Casimir inequalities for a spin-1 Heisenberg strip with three sites and two octagons per cell

Each cell n ∈ ℤ has spins aₙ, bₙ and cₙ of length 1 (ħ = 1), and

H = Σₙ [aₙ·bₙ + bₙ·cₙ₊₁ + aₙ·cₙ + cₙ·aₙ₊₂].

Bound the ground-state energy per cell, e, in exact rationals by adding angular momenta.

Bounds and percentage ranges are rounded outwards (lower ends down, upper ends up). The gap and percentages come from the printed bounds.

Averaged over n, let x = ⟨aₙ·bₙ + bₙ·cₙ₊₁⟩/2, y = ⟨aₙ·cₙ⟩ and z = ⟨cₙ·aₙ₊₂⟩, so that e = 2x + y + z. A block here is two groups of spins, with one coupling inside each and one between them. The pairs in a group of total length A add up to [A(A + 1) − Σs(s + 1)]/2, and groups of lengths A ≥ B have a scalar product in [−B(A + 1), AB]. A block's lowest level, averaged over its images under the lattice's symmetries, is a linear inequality on the means, and a linear program combines these.

Single bonds give x ≥ −2, y ≥ −2 and z ≥ −2, so e ≥ −4 − 2 − 2 = −8.

Blocks of three spins:
- a₁·(b₁ + c₁) ≥ −1×(2 + 1), so x + y ≥ −3 (the last optimum had −4).
- a₃·(c₁ + b₃) ≥ −1×(2 + 1), so x + z ≥ −3 (was −4).
Then e = (x + y) + (x + z) ≥ −3 − 3 = −6. An optimal point is x = −3/2, y = −3/2, z = −3/2.

Blocks of up to four spins:
- b₁·(a₁ + c₂) ≥ −1×(2 + 1), so x ≥ −3/2.
- a₃·(c₁ + b₃ + c₃) ≥ −1×(3 + 1), so x + y + z ≥ −4 (was −9/2).
Then e = x + (x + y + z) ≥ −3/2 − 4 = −11/2 = −5.5. An optimal point is x = −3/2, y = −3/2, z = −1. Such blocks of five or six gain nothing in x, y and z alone.

All two-group blocks of up to six among nine consecutive spins (ordered a₁, b₁, c₁, a₂, …), with 17 unknowns, stay at −11/2.

From above, take products of blocks in which two groups at full length are coupled to their least total spin. The projection theorem gives the moments, and a bond between blocks has their product. Periods of 1, 2 and 3 cells were searched.
- Single spins, repeated every two cells: point a₁, b₂, c₂ up and b₁, c₁, a₂ down. Then x = −1, y = −1 and z = −1, so e ≤ −4.
- Pairs: nothing lower was found.
- Up to five spins, repeated every two cells: couple a₁ + c₂ (spin 2) with b₁ to total spin 1, pointing up, so that, for example, ⟨a₁·b₁⟩ = −3/2, ⟨aᶻ₁⟩ = 3/4 and ⟨bᶻ₁⟩ = −1/2; likewise a₂ + c₃ with b₂, pointing down. Then x = −3/2, y = −9/16 and z = −9/16, so e ≤ −33/8 = −4.125.

Numerically, locally translation-invariant density matrices on 7 spins certify e ≥ −5.409 (0.3 s for the best cluster tried), and a matrix-product state of bond dimension 32 certifies e ≤ −4.994 (3 s). The gap between the rational bounds −11/2 and −33/8 is 1.38, about 28% of |e| ≈ 4.994. By the numerical bounds, the rational lower bound's own error is 6 to 37% of that gap.

The matrix-product state has x = −1.3296, y = −1.1825 and z = −1.1530 (uncertified). Its excess over −11/2, which includes its own error, is the sum of each inequality's slack times its multiplier:

inequality | slack | multiplier | product
x ≥ −3/2 | 0.1704 | 1 | 0.1704
x + y + z ≥ −4 | 0.3349 | 1 | 0.3349

These products, from the rounded means, add up to 0.5053.

With coupling J on the z bonds, e = 2x + y + Jz. The inequalities above give:

J | optimal x, y, z | e ≥
0 to 1 | −3/2, −3/2, −1 | −9/2 − J
1 to 2 | −3/2, −1, −3/2 | −4 − (3/2)J
2 to 4 | −1, −1, −2 | −3 − 2J